Ground-space overlaps and the gap of a qubit chain with a deformed cluster state

On an infinite chain with the states |0⟩, |1⟩, Ω has amplitudes ⋯A(s₁)A(s₂)⋯, where
A(0) = [[0,0], [1,1]]
A(1) = [[1,−4], [0,0]]
In H = Σhᵢ, each h projects 3 adjacent sites on the kernel of their density matrix in Ω. Bound the bulk gap Δ.

All bounds are rounded outwards (lower ones down, upper ones up). Percentages come from the printed bounds.

The entries of A(s₁)A(s₂)A(s₃) give the 3-site states that occur in Ω:
(1,1): −4|100⟩ − 4|101⟩ − 4|110⟩ + |111⟩
(1,2): −4|100⟩ + 16|101⟩ − 4|110⟩ − 4|111⟩
(2,1): |000⟩ + |001⟩ − 4|010⟩ + |011⟩
(2,2): |000⟩ − 4|001⟩ − 4|010⟩ − 4|011⟩
They span 4 of 8 dimensions. Products of length 2 span all 2×2 matrices and 3 sites have exactly 4 zero-energy states. So on any longer stretch those differ only by their end indices, and Ω is the infinite chain's only one.

Lower bounds. Let εₘ be the least nonzero level of m consecutive terms with open ends. Terms more than 2 apart commute, so their products are ≥ 0, and ‖h‖ ≤ 1. Squaring the block and adding its translates, as Knabe did, then gives Δ ≥ (mεₘ − 2²)/(m − 2), which no length below makes positive. A semidefinite program also finds a γ for which H² − γH splits into positive m-term pieces and positive distant products, so Δ ≥ γ.
m | largest matrix | εₘ ≥ | unknowns in the program | γ | seconds
3 | 8 | 0.3760 | 24 | 0.117647 | 0.03
4 | 16 | 0.2861 | – | not run | <0.01
5 | 32 | 0.2358 | – | not run | <0.01
6 | 64 | 0.2050 | – | not run | 0.02
7 | 128 | 0.1848 | – | not run | 0.04
8 | 256 | 0.1708 | – | not run | 0.1
9 | 512 | 0.1608 | – | not run | 1

The transfer map E(X) = ΣA(s)XA(s)ᵀ is [[1,−4,−4,16], [0,0,0,0], [0,0,0,0], [1,1,1,1]] on X₁₁,X₁₂,X₂₁,X₂₂. From (x + 3)x²(x − 5) = 0 its top eigenvalue is λ = 5, with left eigenvector L = diag(1, 4) and right R = diag(4, 1). The next in modulus is −3, so the correlation length is 1.96.

Inner products of n-site ground states are entries of Eⁿ:
E²: [[17,12,12,32], [0,0,0,0], [0,0,0,0], [2,−3,−3,17]]
E³: [[49,−36,−36,304], [0,0,0,0], [0,0,0,0], [19,9,9,49]]
E⁴: [[353,108,108,1088], [0,0,0,0], [0,0,0,0], [68,−27,−27,353]]
E⁵: [[1441,−324,−324,6736], [0,0,0,0], [0,0,0,0], [421,81,81,1441]]
They fix δ = ‖G_XY G_YZ − G_XYZ‖, where G projects on the zero-energy states of adjacent stretches X, Y, Z. Following Fannes, Nachtergaele and Werner, cover the chain by blocks XY of m terms, s = |X| = |Z| sites apart. Each is at least εₘ(1 − G), and those projectors add up to an operator with gap at least 1 − 2δ. Averaging over the s placements gives Δ ≥ (s/m)εₘ(1 − 2δ):
3+2+3 sites: δ ≤ 0.582, no bound
3+3+3 sites: δ ≤ 0.346, Δ ≥ (3/4)·0.2861·0.308 ≥ 0.0660
4+3+4 sites: δ ≤ 0.355, Δ ≥ (4/5)·0.2358·0.29 ≥ 0.0547
4+4+4 sites: δ ≤ 0.213, Δ ≥ (4/6)·0.2050·0.574 ≥ 0.0784
5+4+5 sites: δ ≤ 0.215, Δ ≥ (5/7)·0.1848·0.57 ≥ 0.0752
5+5+5 sites: δ ≤ 0.129, Δ ≥ (5/8)·0.1708·0.742 ≥ 0.0792
6+5+6 sites: δ ≤ 0.13, Δ ≥ (6/9)·0.1608·0.74 ≥ 0.0793
Nachtergaele's martingale method instead sorts an excitation by the leftmost site Z at which it leaves the ground space. If YZ has n sites and m terms, X is infinite and δ√n < 1, then Δ ≥ εₘ(1 − δ√n)²/m:
∞+4+1 sites: δ ≤ 0.175, δ√5 ≤ 0.392, Δ ≥ 0.3760·0.608²/3 ≥ 0.0463
∞+5+1 sites: δ ≤ 0.104, δ√6 ≤ 0.255, Δ ≥ 0.2861·0.745²/4 ≥ 0.0396
∞+6+1 sites: δ ≤ 0.0623, δ√7 ≤ 0.165, Δ ≥ 0.2358·0.835²/5 ≥ 0.0328
∞+7+1 sites: δ ≤ 0.0374, δ√8 ≤ 0.106, Δ ≥ 0.2050·0.894²/6 ≥ 0.0273
∞+8+1 sites: δ ≤ 0.0224, δ√9 ≤ 0.068, Δ ≥ 0.1848·0.932²/7 ≥ 0.0229
∞+9+1 sites: δ ≤ 0.0135, δ√10 ≤ 0.043, Δ ≥ 0.1708·0.957²/8 ≥ 0.0195
∞+10+1 sites: δ ≤ 0.00807, δ√11 ≤ 0.027, Δ ≥ 0.1608·0.973²/9 ≥ 0.0169

One site has density matrix [[1,0], [0,1]]/2. A single mode Σₓe^(ikx)(Oₓ − ⟨O⟩)Ω is orthogonal to Ω, so Δ is at most its energy f/S, where f and S are the Fourier sums over all x of ⟨O₀†HOₓ⟩ and of the connected Cₓ = ⟨O₀†Oₓ⟩. Leaving out each O that repeats a bound:
O | ⟨O⟩ | C₀, C₁, C₂ | f | k | S | Δ ≤
|0⟩⟨0| | 1/2 | 1/4, −3/20, 9/100 | 2/17 | π | 1 | 2/17
|0⟩⟨1| | 0 | 1/2, 0, 0 | 19/17 | 0 | 1/2 | 38/17
Optimizing a plane wave of one tensor that replaces the A's on 1, 2, 3, 4, 5, 6 sites (4, 8, 16, 32, 64, 128 parameters, 0.09 s) gives Δ ≤ 2/17, 2/17, 2/17, 2/17, 2/17, 2/17 at k = π.

So 0.117647 ≤ Δ ≤ 2/17, a width of under 0.001% of the upper bound. Overlapping blocks reach 67% of the upper bound, and the martingale method 39%.